Density-matrix bounds for HSiOH⁺ as the Si–O bond stretches, (7e, 6o)

The model geometry is planar Cs, with these bond lengths in Å: Si–O 1.59; O–H1 0.97; Si–H2 1.51. Angles: H1–O–Si 137°, H2–Si–O 111°. Dihedral: H1–O–Si–H2 180°. From there Si–O is set to r = 1.4, 1.59, 1.9, 2.3, 2.7, 3.2 and 4 Å, the pieces moving rigidly. At each point H is the Coulomb Hamiltonian of 7 electrons in the 6 natural orbitals of a ²A′ CASSCF/cc-pVDZ solution, with 8 inner orbitals (7 a′, 1 a″) kept full. This finite model is defined by its integrals in double precision, and its lower bounds say nothing about the continuum.

Orbitals at 1.59 Å (Cs labels; main atomic weights; outer means beyond the valence shells):
1 (a′): on O; O 2s 44%, O 2p 42%
2 (a′): σ(Si–O); O 2p 71%, Si 3p 14%
3 (a″): O 2pπ
4 (a′): on Si; Si 3p 51%, Si 3s 31%
5 (a″): partly outer O p
6 (a′): σ*(Si–O); Si 3p 41%, O 2p 10%, non-valence 34%

E(r) is H's lowest doublet eigenvalue, in millihartree (mEh) from −364.654 hartree. The correlation energy will mean its depth below Φ, the high-spin determinant of these orbitals with most weight in that state. How do the lower bounds hold up along this path, and what do they prove about its shape?

Energy bounds are rounded outwards (lower ones down, upper ones up). The gaps and percentages that follow come from the printed numbers, and are rounded up where marked ≤.

⟨H⟩ is linear in the one- and two-electron density matrices (the moments), so its minimum under conditions that every state obeys is a lower bound, here certified in interval arithmetic. The minimizing moments are called the optimum. With annihilators a, occupations n = a†a and their total N, ⟨B†B⟩ ≥ 0 for any linear combination B of monomials aa (D), a†a† (Q) or a†a (G). For aaa (T1) or a†aa (T2), the three-electron terms cancel in ⟨B†B + BB†⟩ ≥ 0. With S_z = S = 1/2, the sum rules are ⟨X(N↑ − 4)⟩ = ⟨X(N↓ − 3)⟩ = ⟨XS₊⟩ = 0 for X = 1 or a†a.

Full CI gives the trial state Ψ (²A′), which is numerically exact, so the gaps below are the lower bounds' own slack.
r | natural occupations | weight of Φ | correlation energy | E ≤
1.4 Å | 2.00 1.98 1.98 1.00 0.02 0.02 | 0.98 | 50.4 | −11.391
1.59 Å | 2.00 1.98 1.97 1.00 0.03 0.02 | 0.97 | 58.1 | −58.214
1.9 Å | 2.00 1.96 1.96 1.01 0.04 0.04 | 0.95 | 74.3 | −18.359
2.3 Å | 1.99 1.99 1.95 1.00 0.06 0.01 | 0.95 | 46.8 | 44.913
2.7 Å | 2.00 1.99 1.94 1.00 0.06 0.01 | 0.96 | 31.9 | 56.514
3.2 Å | 2.00 1.99 1.93 1.00 0.07 0.01 | 0.96 | 30.8 | 63.338
4 Å | 2.00 1.99 1.93 1.00 0.07 0.01 | 0.96 | 30.8 | 69.893

Lower bounds, with each gap as a share of the correlation energy:
r | DQ | DQG | DQG+T1 | DQG+T1+T2
1.4 Å | −129.0 (233%) | −12.627 (2.5%) | −12.011 (1.2%) | −11.443 (0.10%)
1.59 Å | −221.3 (281%) | −59.824 (2.8%) | −59.035 (1.4%) | −58.314 (0.17%)
1.9 Å | −259 (324%) | −21.28 (3.9%) | −19.910 (2.1%) | −18.611 (0.34%)
2.3 Å | −151.8 (420%) | 41.57 (7.1%) | 43.402 (3.2%) | 44.833 (0.17%)
2.7 Å | −108.4 (517%) | 54.868 (5.2%) | 55.881 (2.0%) | 56.497 (0.053%)
3.2 Å | −104.7 (546%) | 62.609 (2.4%) | 63.110 (0.74%) | 63.335 (0.0097%)
4 Å | −121.8 (622%) | 69.641 (0.82%) | 69.838 (0.18%) | 69.892 (≤ 0.0033%)
mean seconds | 0.2 | 0.3 | 0.6 | 3.7

Next is the DQG optimum, uncertified. An eigenvalue is the least value of a condition's mean square over B with coefficients of norm 1 (– if above −10⁻⁵).
r | DQG gap | largest difference from Ψ's occupations | T1 eigenvalue | T2 eigenvalue | gap closed by T1
1.4 Å | 1.236 | 0.0013 | −0.00054 | −0.00083 | 50%
1.59 Å | 1.610 | 0.0020 | −0.00096 | −0.0014 | 49%
1.9 Å | 2.921 | 0.0049 | −0.0025 | −0.0035 | 47%
2.3 Å | 3.343 | 0.015 | −0.0040 | −0.0058 | 55%
2.7 Å | 1.646 | 0.012 | −0.0027 | −0.0038 | 62%
3.2 Å | 0.729 | 0.0060 | −0.0015 | −0.0023 | 69%
4 Å | 0.252 | 0.0014 | −0.00064 | −0.0011 | 78%

At 1.59 Å, Ψ has the leading weights |222100⟩ 0.972, |211111⟩ 0.0081, |220120⟩ 0.0078 (digits are occupations of that point's natural orbitals, in order). The DQG optimum violates T1, for example on orbitals 2 [σ(Si–O)], 3 [O 2pπ] and 5 [partly outer O p]. Take B₁ = a₅↓a₂↓a₂↑ and B₂ = a₅↓a₃↓a₃↑ (braces are anticommutators).
rounded mean of | Ψ | DQG
{B₁†, B₁} = n₂↑n₂↓n₅↓ + (1−n₂↑)(1−n₂↓)(1−n₅↓) = 1 − n₂↑ − n₂↓ − n₅↓ + n₂↑n₂↓ + n₂↑n₅↓ + n₂↓n₅↓ | 0.01389 | 0.01394
{B₂†, B₂} = n₃↑n₃↓n₅↓ + (1−n₃↑)(1−n₃↓)(1−n₅↓) | 0.00050 | −0.00004
{B₁†, B₂} = [n₅↓ + (1−n₅↓)]a†₂↑a†₂↓a₃↓a₃↑ = a†₂↑a†₂↓a₃↓a₃↑ | 0.00208 | 0.00220
The last column's −0.00004 for B₂ is already impossible, and the cross term makes it worse. For B = B₁ − 4B₂, ⟨B†B + BB†⟩ = 0.01394 − 16×0.00004 − 8×0.00220 = −0.00430, against 0.00525 in Ψ. Alone, this 2×2 block gives E ≥ −59.815, closing 0.6% of the gap.

That optimum also violates T2, for example on orbitals 2 [σ(Si–O)], 3 [O 2pπ], 5 [partly outer O p] and 6 [σ*(Si–O)]. Take B₁ = a†₅↑a₅↓a₂↓ and B₂ = a†₆↑a₅↓a₃↓.
rounded mean of | Ψ | DQG
{B₁†, B₁} = n₂↓(1−n₅↑)n₅↓ + (1−n₂↓)n₅↑(1−n₅↓) = n₅↑ − n₂↓n₅↑ + n₂↓n₅↓ − n₅↑n₅↓ | 0.00740 | 0.00796
{B₂†, B₂} = n₃↓n₅↓(1−n₆↑) + (1−n₃↓)(1−n₅↓)n₆↑ | 0.00049 | 0.00007
{B₁†, B₂} = −[n₅↓ + (1−n₅↓)]a†₂↓a†₆↑a₅↑a₃↓ = −a†₂↓a†₆↑a₅↑a₃↓ | −0.00142 | −0.00168
In the last column the cross term's size exceeds the Cauchy–Schwarz limit √(0.00796×0.00007) = 0.00075. For B = B₁ + 4B₂, ⟨B†B + BB†⟩ = 0.00796 + 16×0.00007 − 8×0.00168 = −0.00436, against 0.00388 in Ψ. Alone, this 2×2 block gives E ≥ −59.817, closing 0.4% of the gap.

At 2.3 Å, where the DQG gap is largest in mEh, Ψ has the leading weights |222100⟩ 0.951, |221110⟩ 0.019, |220120⟩ 0.012. The DQG optimum violates T2, for example on orbitals 2 [O 2pπ], 3 [on Si], 4 [on O], 5 [Si 3p] and 6 [outer O p]. Take B₁ = a†₂↑a₅↓a₅↑, B₂ = a†₆↑a₅↑a₄↓ and B₃ = a†₂↑a₅↑a₃↓.
rounded mean of | Ψ | DQG
{B₁†, B₁} = (1−n₂↑)n₅↑n₅↓ + n₂↑(1−n₅↑)(1−n₅↓) = n₂↑ − n₂↑n₅↑ − n₂↑n₅↓ + n₅↑n₅↓ | 0.9526 | 0.9506
{B₂†, B₂} = n₄↓n₅↑(1−n₆↑) + (1−n₄↓)(1−n₅↑)n₆↑ | 0.0216 | 0.0197
{B₃†, B₃} = (1−n₂↑)n₃↓n₅↑ + n₂↑(1−n₃↓)(1−n₅↑) | 0.0066 | 0.0023
{B₁†, B₂} = −[n₅↑ + (1−n₅↑)]a†₅↓a†₆↑a₄↓a₂↑ = −a†₅↓a†₆↑a₄↓a₂↑ | −0.0009 | −0.0018
{B₁†, B₃} = −[(1−n₂↑)n₅↑ − n₂↑(1−n₅↑)]a†₅↓a₃↓ = (n₂↑ − n₅↑)a†₅↓a₃↓ | 0.0545 | 0.0535
{B₂†, B₃} = [n₅↑ + (1−n₅↑)]a†₂↑a†₄↓a₆↑a₃↓ = a†₂↑a†₄↓a₆↑a₃↓ | 0.0055 | 0.0064
For B = B₁ + 3B₂ − 11B₃, the last column gives ⟨B†B + BB†⟩ = 0.9506 + 9×0.0197 + 121×0.0023 − 6×0.0018 − 22×0.0535 − 66×0.0064 = −0.2040, against 0.3782 in Ψ. Alone, this 3×3 block gives E ≥ 41.64, closing 2.1% of the gap.

That optimum also violates T1, for example on orbitals 3 [on Si], 4 [on O] and 5 [Si 3p]. Take B₁ = a₅↓a₅↑a₄↓ and B₂ = a₅↑a₄↓a₃↓.
rounded mean of | Ψ | DQG
{B₁†, B₁} = n₄↓n₅↑n₅↓ + (1−n₄↓)(1−n₅↑)(1−n₅↓) = 1 − n₄↓ − n₅↑ − n₅↓ + n₄↓n₅↑ + n₄↓n₅↓ + n₅↑n₅↓ | 0.9559 | 0.9436
{B₂†, B₂} = n₃↓n₄↓n₅↑ + (1−n₃↓)(1−n₄↓)(1−n₅↑) | 0.0035 | 0.0006
{B₁†, B₂} = [n₄↓n₅↑ − (1−n₄↓)(1−n₅↑)]a†₅↓a₃↓ = −(1 − n₄↓ − n₅↑)a†₅↓a₃↓ | −0.0553 | −0.0556
In the last column the cross term's size exceeds the Cauchy–Schwarz limit √(0.9436×0.0006) = 0.0238. For B = B₁ + 11B₂, ⟨B†B + BB†⟩ = 0.9436 + 121×0.0006 − 22×0.0556 = −0.2070, against 0.1628 in Ψ. Alone, this 2×2 block gives E ≥ 41.62, closing 1.5% of the gap.

At 4 Å, Ψ has the leading weights |222100⟩ 0.961, |220120⟩ 0.035, |202102⟩ 0.0039. The DQG optimum violates T1, for example on orbitals 3 [on Si], 5 [Si 3p] and 6 [outer O p]. For B = a₆↓a₅↑a₃↓, {B†, B} = n₃↓n₅↑n₆↓ + (1−n₃↓)(1−n₅↑)(1−n₆↓) = 1 − n₃↓ − n₅↑ − n₆↓ + n₃↓n₅↑ + n₃↓n₆↓ + n₅↑n₆↓ has the rounded mean 0.0000 in Ψ, but −0.0005 in that optimum. Alone, this inequality gains next to nothing.

One point's lower bound and another's upper bound enclose E(4 Å) − E(1.59 Å), which the trial energies put at 128.107.
conditions | at least | at most | width over that
DQG | 69.641 − (−58.214) = 127.855 | 69.893 − (−59.824) = 129.717 | 1.5%
DQG+T1 | 69.838 − (−58.214) = 128.052 | 69.893 − (−59.035) = 128.928 | 0.68%
DQG+T1+T2 | 69.892 − (−58.214) = 128.106 | 69.893 − (−58.314) = 128.207 | 0.079%
DQG proves that 1.59 Å is the lowest of these points in this orbital space, whereas DQ cannot rule out 1.4 Å, 1.9 Å, 2.3 Å, 2.7 Å, 3.2 Å or 4 Å.